Local-energy lower bounds in the S sector of a bulk trion X⁻ with masses 1.5 : 1 : 1

Particles 1 and 2 are electrons from different bands, with masses 1.5 and 1, and 3 is a hole of mass 1. They move in a continuous medium with parabolic bands and 1/r potentials. With ħ = e²/ε = 1,
H = p₁²/3 + p₂²/2 + p₃²/2 − 1/r₁ − 1/r₂ + 1/r₁₂,
where r₁ and r₂ are measured from particle 3 and p₃ = −p₁ − p₂.
The S sector has L = 0 and even parity. Its continuum starts at E∞ = −0.3, the 1s energy of the exciton (1, 3), whose reduced mass is 0.6. Bound the bottom E₁ of its spectrum from below without knowing any higher level, with gaps relative to |E∞|.

Bounds and the final range are rounded outwards (lower ends down, upper ends up). Gaps come from the printed numbers.

Barta's inequality. Take φ = exp(−S), which needn't be normalizable. Writing ψ = φf gives ⟨H⟩ = ∫ |φ|² Σᵢ|∇ᵢf|²/(2mᵢ) + ⟨Hφ/φ⟩, so E₁ is at least the infimum of the local energy Hφ/φ = V + Σᵢ(ΔᵢS − |∇ᵢS|²)/(2mᵢ). The poles of the potential V cancel if S's slope in each distance is exactly that pair's reduced mass times its attraction, here 0.6 × 1, 0.5 × 1 and −0.6 × 1. That gives S₀ = 0.6r₁ + 0.5r₂ − 0.6r₁₂ and, with θᵢ the angle at particle i,
Hφ/φ = −0.85 + 0.24 cos θ₁ + 0.3 cos θ₂ − 0.3 cos θ₃.
This is least on a straight line, since a stationary triangle would need all three cosines' coefficients to share a strict sign. With particle 1, 2 or 3 in the middle it is −1.09, −1.21 or −0.01, so E₁ ≥ −1.21. Dropping the repulsion and p₃² gives −1.25, which is worse. From above, 126 Hylleraas terms give E₁ ≤ −0.30020.

Cubic corrections. Take S = S₀ + P/(ℓ² + r₁² + r₂²) with ℓ = 4, where the cubic P leaves those slopes unchanged wherever two particles meet. Hφ/φ is concave in P, so the best P solves a convex problem. Its terms were dropped one at a time, always the one least missed on a sample of triangles. The table admits them in the reverse order, and gives the best bound so far:
term added | E₁ ≥ | gap/|E∞|
r₁₂² | −1.21 | 3.0
r₁(r₂² − r₁₂²) | −1.092 | 2.6
r₂(r₁² − r₁₂²) | −0.859 | 1.9
r₂³ | −0.842 | 1.8
r₁³ | −0.774 | 1.6
r₁₂³ | −0.756 | 1.5
[r₁r₂(r₁ + r₂ − r₁₂) + r₁₂(r₁² + r₂²)/2] | −0.604 | 1.0
r₁² | −0.599 | 1.0
r₂² | −0.563 | 0.88
r₁₂(r₁² − r₂²) | −0.562 | 0.87
With all the terms, ℓ = 0.7 gives −0.748, ℓ = 2 gives −0.632, ℓ = 9 gives −0.67 and ℓ = 20 gives −0.889.

Certificates. Clearing denominators turns Hφ/φ − E into a polynomial of degree 11, and its Bernstein coefficients are checked to be nonnegative on boxes of size and shape that cover all triangles, however large. With P's coefficients rounded, which can cost a little,
P = 1.9r₁₂² − 0.28r₁(r₂² − r₁₂²) − 0.15r₂(r₁² − r₁₂²) proves E₁ ≥ −0.866;
P = 2.1r₁₂² − 0.52r₁³ − 0.54r₂³ − 0.48r₁₂³ − 0.72r₁(r₂² − r₁₂²) − 0.69r₂(r₁² − r₁₂²) + 0.79[r₁r₂(r₁ + r₂ − r₁₂) + r₁₂(r₁² + r₂²)/2] proves E₁ ≥ −0.615;
P = 1.1r₁² + 1.1r₂² + 1.7r₁₂² − 0.56r₁³ − 0.57r₂³ − 0.4r₁₂³ − 0.61r₁(r₂² − r₁₂²) − 0.59r₂(r₁² − r₁₂²) + 0.68[r₁r₂(r₁ + r₂ − r₁₂) + r₁₂(r₁² + r₂²)/2] proves E₁ ≥ −0.568. On a few triangles, the local energy of S₀ compares as follows with that for the last P, whose three parts use the unrounded slopes:
r₁, r₂, r₁₂ | Hφ/φ for S₀ | S's three slopes | V | terms linear in S | quadratic term | Hφ/φ
1, 2, 3 | −0.01 | 0.718, 0.548, −0.101 | −1.17 | 1.66 | −0.24 | 0.25
1, 5, 4 | −1.09 | 0.604, 0.0238, 0.0743 | −0.95000 | 0.95423 | −0.29566 | −0.29143
2, 1, 1 | −1.21 | 0.532, 0.530, −0.307 | −0.50 | 1.02 | −0.93 | −0.41
2, 3, 4 | −0.35 | 0.595, 0.318, 0.0434 | −0.5833 | 0.4607 | −0.3749 | −0.4975
3, 4, 5 | −0.47 | 0.470, 0.163, 0.113 | −0.38 | 0.13 | −0.26 | −0.51
4, 5, 1 | −1.09 | 0.476, 0.165, −0.366 | 0.550 | −0.273 | −0.462 | −0.185
5, 2, 4 | −0.92 | 0.135, 0.467, 0.0956 | −0.45 | 0.46 | −0.28 | −0.27
6, 8, 10 | −0.47 | 0.383, −0.0219, 0.115 | −0.19 | −0.03 | −0.15 | −0.37

What holds the cubic bound down at ℓ = 4. The dual optimum (uncertified) is a distribution over the triangles where Hφ/φ is least. Each row merges nearby triangles and shows the heaviest:
weight | r₁, r₂, r₁₂
48% | 3.03, 3.57, 5.48
22% | infinitely large, as 1.00 : 1.00 : ≈ 0 (flat)
15% | 1.39, 1.39, ≈ 0 (flat)
6% | ≈ 0, 3.48, 3.48 (flat)
5% | 2.88, ≈ 0, 2.88 (flat)
3% | infinitely large, as 1.00 : ≈ 0 : 1.00 (flat)
1% | all others

Higher degrees. Take S = S₀ + P/(ℓ² + r₁² + r₂²)ⁿ, with P of degree 2n + 1 and ℓ from a coarse scan:
n | coefficients | ℓ | E₁ ≥ | gap/|E∞| | seconds
1 | 10 | 4 | −0.562 | 0.87 | 0.6
2 | 40 | 4 | −0.3376 | 0.12 | 3
3 | 98 | 4 | −0.30545 | 0.018 | 20
So −0.30545 ≤ E₁ ≤ −0.30020. The binding energy lies between 0.00020 and 0.00545.